Building the Kantorovich potential of four electrons on 8 sites of a triangular lattice

A finite lattice model has four electrons, at most one per site. Along two unit vectors at 60°, the sites are A (3,0), B (0,1), C (1,1), D (2,1), E (0,2), F (1,2), G (2,2), H (1,3):

       A
  B C D
   E F G
      H

The softened Coulomb pair energy 240/(r + 1) is rounded to w = 120, 88, 80, 66 at squared distances r² = 1, 3, 4, 7. The mean occupations are ρ = A 0.6, B 0.3, C 0.5, D 0.9, E 0.3, F 0.6, G 0.5, H 0.3. A plan is a mixture of configurations (lists of occupied sites) with these means, and V is the least mean repulsion of any plan. No quantum state with these occupations has less.

The pair energies are
   B   C   D   E   F   G   H
A 66  88 120  66  80  88  66
B    120  80 120  88  66  66
C        120 120 120  88  80
D             88 120 120  88
E                120  80  88
F                    120 120
G                        120

Given any potential u on the sites, call a configuration's repulsion minus its sum of u its net energy. If c is the lowest of the 70 net energies, averaging gives V ≥ c + Σ u_i ρ_i. Start from the Hartree potential Σ_{j≠i} w_ij ρ_j, rounded: u = A 303, B 313, C 373, D 341, E 353, F 374, G 357, H 337. The lowest is ACEH, with c = 508 − 303 − 373 − 353 − 337 = −858, so V ≥ −858 + 1379 = 521.

If every lowest configuration has at most k electrons in a set S, but ρ(S) > k, raising u on S by δ gains δ(ρ(S) − k), until a fuller configuration ties. Each step scans many sets for an S with a large gain. It lists the configurations that are lowest, then one that ties with them soonest and its present net energy. A site written twice counts double, and is raised by 2δ.
1. S = D has ρ = 0.9 but gets none from ACEH. CDEH has 1 there, at 584 − 373 − 341 − 353 − 337 = −820, so δ = 38. Now u = (303, 313, 373, 379, 353, 374, 357, 337), c = −858, V ≥ 555.2.
2. S = ACDF has ρ = 2.6 but gets 2 from ACEH, CDEH. ACFH has 3 there, at 554 − 303 − 373 − 374 − 337 = −833, so δ = 25. Now u = (328, 313, 398, 404, 353, 399, 357, 337), c = −908, V ≥ 570.2.
3. S = DFG has ρ = 2 but gets at most 1 from ACEH, ACFH, CDEH. ACFG has 2 there, at 584 − 328 − 398 − 399 − 357 = −898, so δ = 10. Now u = (328, 313, 398, 414, 353, 409, 367, 337), c = −918, V ≥ 580.2.
4. S = DF has ρ = 1.5 but gets 1 from ACFG, ACFH, CDEH. BDFH has 2 there, at 562 − 313 − 414 − 409 − 337 = −911, so δ = 7. Now u = (328, 313, 398, 421, 353, 416, 367, 337), c = −925, V ≥ 583.7.
5. S = DG has ρ = 1.4 but gets at most 1 from ACFG, ACFH, BDFH, CDEH. BDFG has 2 there, at 594 − 313 − 421 − 416 − 367 = −923, so δ = 2. Now u = (328, 313, 398, 423, 353, 416, 369, 337), c = −927, V ≥ 584.5.
6. S = ADGH has ρ = 2.3 but gets 2 from ACFG, BDFG, BDFH, CDEG, CDEH. ADEH has 3 there, at 516 − 328 − 423 − 353 − 337 = −925, so δ = 2. Now u = (330, 313, 398, 425, 353, 416, 371, 339), c = −931, V ≥ 585.1.
7. S = ABCD has ρ = 2.3 but gets 2 from ACFG, ADEH, BDFG, BDFH, CDEG, CDEH. ABDF has 3 there, at 554 − 330 − 313 − 425 − 416 = −930, so δ = 1. Now u = (331, 314, 399, 426, 353, 416, 371, 339), c = −933, V ≥ 585.4.
8. S = ACDDEFFGH has ρ = 5.2 but gets 5 from ABDF, ACDH, ACFG, ADEH, BDFG, BDFH, CDEG, CDEH. ADEF has 6 there, at 594 − 331 − 426 − 353 − 416 = −932, so δ = 1. Now u = (332, 314, 400, 428, 354, 418, 372, 340), c = −938, V ≥ 585.6.

The lowest configurations can now be mixed into ρ, and such a plan attains the bound:
probability | configuration | repulsion | sum of u
0.3 | ACDH | 88 + 120 + 66 + 120 + 80 + 88 = 562 | 1500
0.3 | BDFG | 80 + 88 + 66 + 120 + 120 + 120 = 594 | 1532
0.2 | ADEF | 120 + 66 + 80 + 88 + 120 + 120 = 594 | 1532
0.1 | ACFG | 88 + 80 + 88 + 120 + 88 + 120 = 584 | 1522
0.1 | CDEG | 120 + 120 + 88 + 88 + 120 + 80 = 616 | 1554
Hence V = 0.3·562 + 0.3·594 + 0.2·594 + 0.1·584 + 0.1·616 = 585.6, which is 103.96 below the mean field, Σ_{i<j} w_ij ρ_i ρ_j = 689.56. Relative to that 103.96, the gap was 62% initially, 15% after step 2, 1.8% after step 4, 0.48% after step 6 and 0.19% after step 7.